H₈⁷⁺ as a regular octagon: a two-sided bound from Temple's inequality, with the next level bounded by Sturmians

An electron moves around these fixed nuclei, with positions (x, y, z) in bohr:
  1: charge 1 at (1.31, 0, 0)
  2: charge 1 at (0.92, 0.92, 0)
  3: charge 1 at (0, 1.31, 0)
  4: charge 1 at (−0.92, 0.92, 0)
  5: charge 1 at (−1.31, 0, 0)
  6: charge 1 at (−0.92, −0.92, 0)
  7: charge 1 at (0, −1.31, 0)
  8: charge 1 at (0.92, −0.92, 0)
E is the ground-state energy. In atomic units, without the constant repulsion between the nuclei, H = −∇²/2 + V, where V is the sum over the nuclei of −(charge)/(distance from the nucleus). Write Δ for ∇².
A variational calculation with many Gaussians gives E ≈ −5.245 (computed). It guides the search, but the proof does not rely on it. The task is to bound E from both sides, without a basis set. Proved bounds are rounded outwards at each step, and the window comes from the printed bounds.

Let E₁ be the next level among states that are even in x, y and z, as the lowest one is. On these states (H − E)(H − E₁) ≥ 0, as no level lies between. For a trial state with mean ⟨H⟩ < E₁ and variance σ² = ⟨H²⟩ − ⟨H⟩², that gives
  ⟨H⟩ − σ²/(E₁ − ⟨H⟩) ≤ E ≤ ⟨H⟩ (Temple's inequality).
E₁ may be replaced by a proved lower bound that is still above ⟨H⟩, but not by a variational estimate, which is too high. So first bound E₁ from below.

Let T = (k² − ∇²)/2. By the Birman–Schwinger principle, H has as many levels below −k²/2 as −kT⁻¹V has eigenvalues above k. For one nucleus of charge Z, that operator's eigenvalues are Z/n, and its eigenfunctions are the Sturmians of shell n, which are hydrogen-like orbitals that all have the exponent k. Keep the shells n ≤ N on each nucleus, and raise its other eigenvalues to Z/(N + 1). In the inner product ⟨f|T|g⟩, that gives
  −kT⁻¹V ≤ C + F,
where the number C is the sum of Z/(N + 1) over the nuclei, and F is the sum of Z(1/n − 1/(N + 1)) times the projection on each shell that is kept. F has finite rank, so its eigenvalues are those of a small matrix of the Sturmians' overlaps. These are polynomials times exponentials, such as (1 + kR) exp(−kR) for two 1s Sturmians a distance R apart. If C plus F's second largest eigenvalue on these states is at most k, then E₁ ≥ −k²/2. Each step tries one more shell on each group of nuclei, up to N = 3, and keeps the best if it gains enough. Here are the smallest such k, rounded up, as shells are added, where N is listed for the groups of nuclei {1, 3, 5, 7} and {2, 4, 6, 8}:
  N | size of the matrix | C | k | F's two largest eigenvalues | −k²/2, rounded down
  1, 1 | 3 | 4.000 | 4.5 | 0.564, 0.498 | −10.13
  2, 1 | 7 | 3.333 | 4 | 0.737, 0.661 | −8.00
  1, 2 | 6 | 3.333 | 3.89 | 0.749, 0.547 | −7.57 (kept)
  2, 2 | 10 | 2.667 | 3.4 | 0.990, 0.728 | −5.78 (kept)
  1, 3 | 12 | 3.000 | 3.65 | 0.897, 0.648 | −6.67
  3, 2 | 18 | 2.333 | 3.17 | 1.233, 0.830 | −5.03 (kept)
  2, 3 | 16 | 2.333 | 3.17 | 1.234, 0.836 | −5.03
  3, 3 | 24 | 2.000 | 2.95 | 1.544, 0.945 | −4.36 (kept)
At k = 2.95, the condition was verified in interval arithmetic, which proves E₁ ≥ −4.36.

Terms that are alike share a coefficient, and are written as sums:
  Σ is over all the nuclei
  Σ_A is over nuclei 1, 3, 5 and 7
  Σ_B is over nuclei 2, 4, 6 and 8
  Σ_K is over the pairs (1, 2), (1, 8), (3, 2), (3, 4), (5, 4), (5, 6), (7, 6) and (7, 8), 1.0 apart
  Σ_L is over the pairs (1, 5) and (3, 7), 2.6 apart
  Σ_M is over the pairs (2, 6) and (4, 8), 2.6 apart
Inside a sum, a is the electron's distance from the first nucleus and b from the second. So |∇a| = 1 and Δa = 2/a, and c = ∇a·∇b is the cosine of the angle between the directions to the two nuclei. Also r² = x² + y² + z².

Now take ψ = P, with P a combination of Slater-like functions, so that Hψ = VP − ΔP/2. The variance is the mean square of Hψ/ψ − ⟨H⟩, the deviation of the local energy. The tables of regions show where that is large, but do not steer the search. Each round scans a fixed list of functions, with exponents and constants sized from the variational calculation, skipping any that are nearly combinations of those in use. Of the candidates that do not raise ⟨H⟩ too far, it keeps the one that gives the least σ². The others shown are sampled afterwards, favouring a low σ² or ⟨H⟩ but leaving out near-ties with the one kept. These rounds are only computed, and the last state is then treated rigorously.

Using the computed E, draw an exponent at random near 0.9√(−2E), and round it. Start with equal orbitals on all the nuclei, P = Σ(exp(−2.9a)).
Then ⟨H⟩ ≈ −4.554 and σ² ≈ 14. Temple's correction is about 14/0.19 ≈ 74.

Round 1. The variance comes from these regions:
  region | probability | share of σ² | mean deviation there
  within 0.3 of nucleus 1, 3, 5 or 7 | 10% | 44% | 5
  within 0.3 of nucleus 2, 4, 6 or 8 | 10% | 44% | 5
  elsewhere | 80% | 12% | −1.1
Some of the candidates have these Laplacians:
  f = Σ_K((a + b) exp(−1.45a − 1.45b)), Δf = Σ_K((2/a − 2.9(a + b)/a + 2/b − 2.9(a + b)/b − 5.8(1 + c) + 4.205(1 + c)(a + b)) exp(−1.45a − 1.45b)).
  f = Σ_K(exp(−2.9a)/(1 + b)), Δf = Σ_K((−5.8/(a(1 + b)) + 8.41/(1 + b) − 2/(b(1 + b)²) + 5.8c/(1 + b)² + 2/(1 + b)³) exp(−2.9a)).
  f = Σ_A(a exp(−4a)), Δf = Σ_A((2/a − 16 + 16a) exp(−4a)).
  f = Σ_M((a + b) exp(−1.45a − 1.45b)), Δf = Σ_M((2/a − 2.9(a + b)/a + 2/b − 2.9(a + b)/b − 5.8(1 + c) + 4.205(1 + c)(a + b)) exp(−1.45a − 1.45b)).
  f = exp(−2.9√(1 + r²)), Δf = (8.41r²/(1 + r²) + 2.9r²/((1 + r²)√(1 + r²)) − 8.7/√(1 + r²)) exp(−2.9√(1 + r²)).
With the coefficients that minimize σ² for each of the 90 candidates, the results include:
  function | its coefficient | ⟨H⟩ | σ²
  Σ_K((a + b) exp(−1.45a − 1.45b)) | 4.4 | −5.131 | 0.293
  Σ_K(exp(−2.9a)/(1 + b)) | no gain (meaning under about 1%)
  Σ_A(a exp(−4a)) | 3.0 | −4.738 | 5.18
  Σ_M((a + b) exp(−1.45a − 1.45b)) | 34 | −5.188 | 0.277
  exp(−2.9√(1 + r²)) | 80 | −4.869 | 1.67
Keep Σ_M((a + b) exp(−1.45a − 1.45b)). Rounded, P = Σ(exp(−2.9a)) + 30 Σ_M((a + b) exp(−1.45a − 1.45b)).
Then ⟨H⟩ ≈ −5.19 and σ² ≈ 0.28. Temple's correction is about 0.28/0.83 ≈ 0.34.

Round 2. The variance comes from these regions:
  region | probability | share of σ² | mean deviation there
  within 0.3 of nucleus 1, 3, 5 or 7 | 2% | 13% | −1.2
  within 0.3 of nucleus 2, 4, 6 or 8 | 4% | 30% | 0.7
  elsewhere | 94% | 57% | within ±0.005
Some of the candidates have these Laplacians:
  f = Σ_K(exp(−2.9a − 1.45b)), Δf = Σ_K((−5.8/a − 2.9/b + 2.1025(5 + 4c)) exp(−2.9a − 1.45b)).
  f = Σ_L((a + b) exp(−1.45a − 1.45b)), Δf = Σ_L((2/a − 2.9(a + b)/a + 2/b − 2.9(a + b)/b − 5.8(1 + c) + 4.205(1 + c)(a + b)) exp(−1.45a − 1.45b)).
  f = Σ_B(exp(−2.9a)/(3 + a)), Δf = Σ_B((−5.8/(a(3 + a)) + 8.41/(3 + a) − 2/(a(3 + a)²) + 5.8/(3 + a)² + 2/(3 + a)³) exp(−2.9a)).
  f = Σ_M((a − b) exp(−2.9a) + (b − a) exp(−2.9b)), Δf = Σ_M((2/a − 5.8(a − b)/a − 2/b + 5.8(c − 1) + 8.41(a − b)) exp(−2.9a) + (−2/a + 2/b − 5.8(b − a)/b + 5.8(c − 1) + 8.41(b − a)) exp(−2.9b)).
  f = Σ_K(exp(−1.45a − 1.45b)), Δf = Σ_K((−2.9/a − 2.9/b + 4.205(1 + c)) exp(−1.45a − 1.45b)).
  f = Σ_K(ab exp(−2a − 2b)), Δf = Σ_K((2a/b + 2b/a − 8a − 8b + 2c + 8ab − 4ac − 4bc + 8abc) exp(−2a − 2b)).
With the coefficients that minimize σ² for each of the 89 candidates, the results include:
  function | its coefficient | ⟨H⟩ | σ²
  Σ_K(exp(−2.9a − 1.45b)) | 6.1 | −5.195 | 0.178
  Σ_L((a + b) exp(−1.45a − 1.45b)) | 18 | −5.197 | 0.171
  Σ_B(exp(−2.9a)/(3 + a)) | −1.8 | −5.200 | 0.185
  Σ_M((a − b) exp(−2.9a) + (b − a) exp(−2.9b)) | 0.22 | −5.200 | 0.184
  Σ_K(exp(−1.45a − 1.45b)) | −120 | −5.237 | 0.0756
  Σ_K(ab exp(−2a − 2b)) | 4.8 | −5.230 | 0.0923
Keep Σ_K(exp(−1.45a − 1.45b)). Rounded, P = Σ(exp(−2.9a)) − 600 Σ_M((a + b) exp(−1.45a − 1.45b)) − 120 Σ_K(exp(−1.45a − 1.45b)).
Then ⟨H⟩ ≈ −5.237 and σ² ≈ 0.076. Temple's correction is about 0.076/0.88 ≈ 0.086.

Round 3. The variance comes from these regions:
  region | probability | share of σ² | mean deviation there
  within 0.3 of nucleus 1, 3, 5 or 7 | 4% | 17% | −0.5
  within 0.3 of nucleus 2, 4, 6 or 8 | 4% | 33% | 0.6
  in between | 92% | 49% | −0.01
  over 2 from every nucleus | under 0.5% | 1% | 0.47
Some of the candidates have these Laplacians:
  f = Σ_K((b − a) exp(−2.9b)), Δf = Σ_K((−2/a + 2/b − 5.8(b − a)/b + 5.8(c − 1) + 8.41(b − a)) exp(−2.9b)).
  f = Σ_L((a − b)² exp(−1.45a − 1.45b)), Δf = Σ_L((4(a − b)/a − 2.9(a − b)²/a − 4(a − b)/b − 2.9(a − b)²/b + 4(1 − c) + 4.205(1 + c)(a − b)²) exp(−1.45a − 1.45b)).
  f = Σ_A(a² exp(−10a)), Δf = Σ_A((6 − 60a + 100a²) exp(−10a)).
  f = Σ_K(b exp(−2.9a)), Δf = Σ_K((2/b − 5.8b/a + 8.41b − 5.8c) exp(−2.9a)).
  f = r² exp(−2.9√(1 + r²)), Δf = (6 + 8.41r⁴/(1 + r²) + 2.9r⁴/((1 + r²)√(1 + r²)) − 20.3r²/√(1 + r²)) exp(−2.9√(1 + r²)).
  f = Σ_L(exp(−0.58a − 2.32b) + exp(−2.32a − 0.58b)), Δf = Σ_L((−1.16/a − 4.64/b + 0.3364(17 + 8c)) exp(−0.58a − 2.32b) + (−4.64/a − 1.16/b + 0.3364(17 + 8c)) exp(−2.32a − 0.58b)).
With the coefficients that minimize σ² for each of the 88 candidates, the results include:
  function | its coefficient | ⟨H⟩ | σ²
  Σ_L((a + b) exp(−1.45a − 1.45b)) | 190 | −5.2412 | 0.0256
  Σ_K((b − a) exp(−2.9b)) | 0.56 | −5.2400 | 0.0438
  Σ_L((a − b)² exp(−1.45a − 1.45b)) | −59 | −5.2413 | 0.0235
  Σ_A(a² exp(−10a)) | no gain
  Σ_K(b exp(−2.9a)) | −1.1 | −5.2410 | 0.0360
  r² exp(−2.9√(1 + r²)) | no gain
  Σ_L(exp(−0.58a − 2.32b) + exp(−2.32a − 0.58b)) | −21 | −5.2415 | 0.0264
Keep Σ_L((a − b)² exp(−1.45a − 1.45b)). Rounded, P = Σ(exp(−2.9a)) − 270 Σ_M((a + b) exp(−1.45a − 1.45b)) − 34 Σ_K(exp(−1.45a − 1.45b)) − 60 Σ_L((a − b)² exp(−1.45a − 1.45b)).
Then ⟨H⟩ ≈ −5.241 and σ² ≈ 0.024. Temple's correction is about 0.024/0.88 ≈ 0.027.

Round 4. The variance comes from these regions:
  region | probability | share of σ² | mean deviation there
  within 0.3 of nucleus 1, 3, 5 or 7 | 4% | 10% | 0.05
  within 0.3 of nucleus 2, 4, 6 or 8 | 4% | 8% | 0.05
  in between | 92% | 79% | −0.01
  over 2 from every nucleus | under 0.5% | 3% | 0.5
Some of the candidates have these Laplacians:
  f = Σ_M(ab exp(−2a − 2b)), Δf = Σ_M((2a/b + 2b/a − 8a − 8b + 2c + 8ab − 4ac − 4bc + 8abc) exp(−2a − 2b)).
With the coefficients that minimize σ² for each of the 87 candidates, the results include:
  function | its coefficient | ⟨H⟩ | σ²
  Σ_L(exp(−2.9b)/(1 + a) + exp(−2.9a)/(1 + b)) | −28 | −5.2412 | 0.0205
  Σ_M(ab exp(−2a − 2b)) | −280 | −5.2416 | 0.0230
  Σ_K(exp(−2.9a − 1.45b)) | −14 | −5.2424 | 0.0124
Keep Σ_K(exp(−2.9a − 1.45b)). Rounded, P = Σ(exp(−2.9a)) + 200 Σ_M((a + b) exp(−1.45a − 1.45b)) + 24 Σ_K(exp(−1.45a − 1.45b)) + 82 Σ_L((a − b)² exp(−1.45a − 1.45b)) − 14 Σ_K(exp(−2.9a − 1.45b)).
Then ⟨H⟩ ≈ −5.242 and σ² ≈ 0.013. Temple's correction is about 0.013/0.88 ≈ 0.015.

Round 5. The variance comes from these regions:
  region | probability | share of σ² | mean deviation there
  within 0.3 of nucleus 1, 3, 5 or 7 | 4% | 8% | −0.03
  within 0.3 of nucleus 2, 4, 6 or 8 | 4% | 4% | 0.03
  in between | 92% | 83% | within ±0.005
  over 2 from every nucleus | under 0.5% | 5% | 0.5
Some of the candidates have these Laplacians:
  f = r² exp(−2.9√(3 + r²)), Δf = (6 + 8.41r⁴/(3 + r²) + 2.9r⁴/((3 + r²)√(3 + r²)) − 20.3r²/√(3 + r²)) exp(−2.9√(3 + r²)).
  f = Σ_M(ab exp(−1.45a − 1.45b)), Δf = Σ_M((2a/b + 2b/a − 2.9a(2 + c) − 2.9b(2 + c) + 2c + 4.205ab(1 + c)) exp(−1.45a − 1.45b)).
  f = z² exp(−2.9√(3 + r²))/(3 + r²), Δf = (2/(3 + r²) − 20.3z²/((3 + r²)√(3 + r²)) − 14z²/(3 + r²)² + 8.41r²z²/(3 + r²)² + 14.5r²z²/((3 + r²)²√(3 + r²)) + 8r²z²/(3 + r²)³) exp(−2.9√(3 + r²)).
  f = Σ_L(b exp(−2.9a) + a exp(−2.9b)), Δf = Σ_L((2/b − 5.8b/a + 8.41b − 5.8c) exp(−2.9a) + (2/a − 5.8a/b + 8.41a − 5.8c) exp(−2.9b)).
With the coefficients that minimize σ² for each of the 86 candidates, the results include:
  function | its coefficient | ⟨H⟩ | σ²
  r² exp(−2.9√(3 + r²)) | −260 | −5.24436 | 0.00626
  Σ_M(ab exp(−1.45a − 1.45b)) | −72 | −5.24324 | 0.0111
  z² exp(−2.9√(3 + r²))/(3 + r²) | −1500 | −5.24500 | 0.00313
  Σ_L(b exp(−2.9a) + a exp(−2.9b)) | 1.1 | −5.24232 | 0.0115
Keep z² exp(−2.9√(3 + r²))/(3 + r²). Rounded, P = Σ(exp(−2.9a)) + 157 Σ_M((a + b) exp(−1.45a − 1.45b)) + 16 Σ_K(exp(−1.45a − 1.45b)) + 61 Σ_L((a − b)² exp(−1.45a − 1.45b)) − 9.6 Σ_K(exp(−2.9a − 1.45b)) − 1500z² exp(−2.9√(3 + r²))/(3 + r²).
Then ⟨H⟩ ≈ −5.2450 and σ² ≈ 0.0032. Temple's correction is about 0.0032/0.89 ≈ 0.0036.
One more round still finds a gain, but only five rounds were planned, so stop here.

For the last state kept, integration with interval arithmetic on boxes, with separate bounds at the nuclei and far away, gives −5.24528 ≤ ⟨H⟩ ≤ −5.24467 and σ² ≤ 0.00320. Temple's correction is at most 0.00320/0.884 ≤ 0.00362, which proves −5.24890 ≤ E ≤ −5.24467, a window of 0.0042.